The Ising ferromagnet in a field on a two-dimensional net with coordination 6 and 8, from its Lee–Yang zeros

The infinite net has sites A, B and C in each cell (r₁,r₂). The bonds are A–A(0,1), A–B, A–C, A–C(0,−1), A–C(1,−1), B–B(0,1), B–C, B–C(−1,0), B–C(0,−1), C–C(0,1) and their translates, where a bare letter means cell 0. Relative to all spins up, each bond of unlike spins has weight u = e^(−2βJ) = 4/5, and each down spin z = e^(−2βh) = 1/4. Bound p = lim (ln Z)/N per site.

Bounds, including that on the zeros' angle, are rounded outwards (lower ones down, upper ones up). Gaps come from the printed numbers.

By Lee and Yang all zeros lie at z = e^(iθ), so p is the mean of g(x) = ½ ln(9/16 + (1/4)x) over x = 2 − 2cos θ in [0, 4], and g's derivatives alternate in sign. The cluster expansion p = Σ bₖzᵏ gives cₖ = ⟨cos kθ⟩ = −k bₖ, and then ⟨x⟩ = 2 − 2c₁, ⟨x²⟩ = 6 − 8c₁ + 2c₂, and so on.

A cell has two sites of coordination 6 and one site of coordination 8, ten bonds, six triangles and 16 four-rings. Expanding the density of down spins on Weitz's tree of self-avoiding walks gives, per cell of three sites:
3b₁ = 2u⁶ + u⁸, so c₁ ≈ −0.2307
3b₂ = 3u¹⁰ + 2u¹² − 5u¹⁴ − (3/2)u¹⁶, so c₂ ≈ −0.1316
3b₃ = 10u¹⁴ + 5u¹⁶ − (106/3)u¹⁸ + 18u²² + (10/3)u²⁴, so c₃ ≈ −0.09259
3b₄ = 6u¹⁶ + 30u¹⁸ + (17/2)u²⁰ − 217u²² + 79u²⁴ + 216u²⁶ − (91/2)u²⁸ − 69u³⁰ − (35/4)u³², so c₄ ≈ −0.06889
3b₅ = u¹⁶ + 4u¹⁸ + 36u²⁰ + 78u²² − 36u²⁴ − 1208u²⁶ + 1012u²⁸ + (8672/5)u³⁰ − 1274u³² − 1046u³⁴ + 404u³⁶ + 270u³⁸ + (126/5)u⁴⁰, so c₅ ≈ −0.04198
3b₆ = 2u¹⁸ + 10u²⁰ + 29u²² + 148u²⁴ + 183u²⁶ − 787u²⁸ − 5706u³⁰ + (17453/2)u³² + 11299u³⁴ − (51637/3)u³⁶ − 8628u³⁸ + 11638u⁴⁰ + (12235/3)u⁴² − 2638u⁴⁴ − 1066u⁴⁶ − 77u⁴⁸, so c₆ ≈ −0.01636

For k = 0, 1, …, the moments mₖ = ⟨xᵏ⟩ begin 1, 961474/390625, then about 7.58224, 25.5263, 89.8096, 324.338. The means of (4 − x)xᵏ begin 601026/390625, then about 2.26325, 4.80269, 12.2955, 34.9005. These means, and the rules and series below, use the unrounded cₖ.

A Gauss, Radau or Lobatto rule replaces the spectrum by a few weighted nodes with the same moments up to order K, fixing none, one or both ends of x's range as nodes. The others are the roots of a polynomial that is orthogonal under the weight which vanishes at those ends. The rule integrates a Hermite interpolant of g, whose remainder has one sign, so rules with a node at 0 give lower bounds and the others upper bounds.
K = 1: Lobatto gives 0.3847 g(0) + 0.6153 g(4) ≈ −0.111 + 0.137, so p ≥ 0.026.
   Gauss gives g(2.461), so p ≤ 0.082.
K = 2: Radau gives 0.20098 g(0) + 0.79902 g(3.0805) ≈ −0.0578 + 0.1147, so p ≥ 0.0569.
   Radau gives 0.6084 g(1.471) + 0.3916 g(4) ≈ −0.0220 + 0.0874, so p ≤ 0.0654.
K = 3: Lobatto gives 0.1180 g(0) + 0.5679 g(2.122) + 0.31405 g(4) ≈ −0.03395 + 0.02525 + 0.07008, so p ≥ 0.0613.
   Gauss, from the roots of x² − 4.5040x + 3.5037, gives 0.4164 g(0.9999) + 0.5836 g(3.504) ≈ −0.0432 + 0.1061, so p ≤ 0.0629.
K = 4: Radau, from the roots of x² − 5.1521x + 5.5002, gives 0.07295 g(0) + 0.42915 g(1.5103) + 0.49790 g(3.6418) ≈ −0.02099 − 0.01326 + 0.09641, so p ≥ 0.06216.
   Radau, from the roots of x² − 3.54992x + 2.10036, gives 0.30695 g(0.75020) + 0.45080 g(2.7997) + 0.24225 g(4) ≈ −0.04414 + 0.05253 + 0.05406, so p ≤ 0.06245.

Gaps are relative to the last row's midpoint, p ≈ 0.0623.
K | p ≥ | p ≤ | gap/p
5 | 0.062307 | 0.062362 | 0.088%
6 | 0.062336 | 0.062347 | 0.018%
7 | 0.0623418 | 0.0623441 | 0.0037%
These rules and 7 exact moments took 2 s. The cluster expansion begins with about 0.05767 + 0.004113 + 0.0004822 + 6.727×10⁻⁵ ≈ 0.06233. Over a range of z, K = 7 gives:
z | p ≥ | p ≤
1/10 | 0.023759 | 0.023760
1/4 | 0.062341 | 0.062345
1/2 | 0.13671 | 0.13712
3/4 | 0.2247 | 0.2311
9/10 | 0.276 | 0.299

The magnetization is M = ⟨(15/16)/(9/16 + (1/4)x)⟩. That function's derivatives have the opposite signs, so the K = 7 rules swap sides and give 0.864672 ≤ M ≤ 0.864706. The lowest node of the upper rule for p, x = 0.446, proves that zeros come within 0.681 radians of z = 1.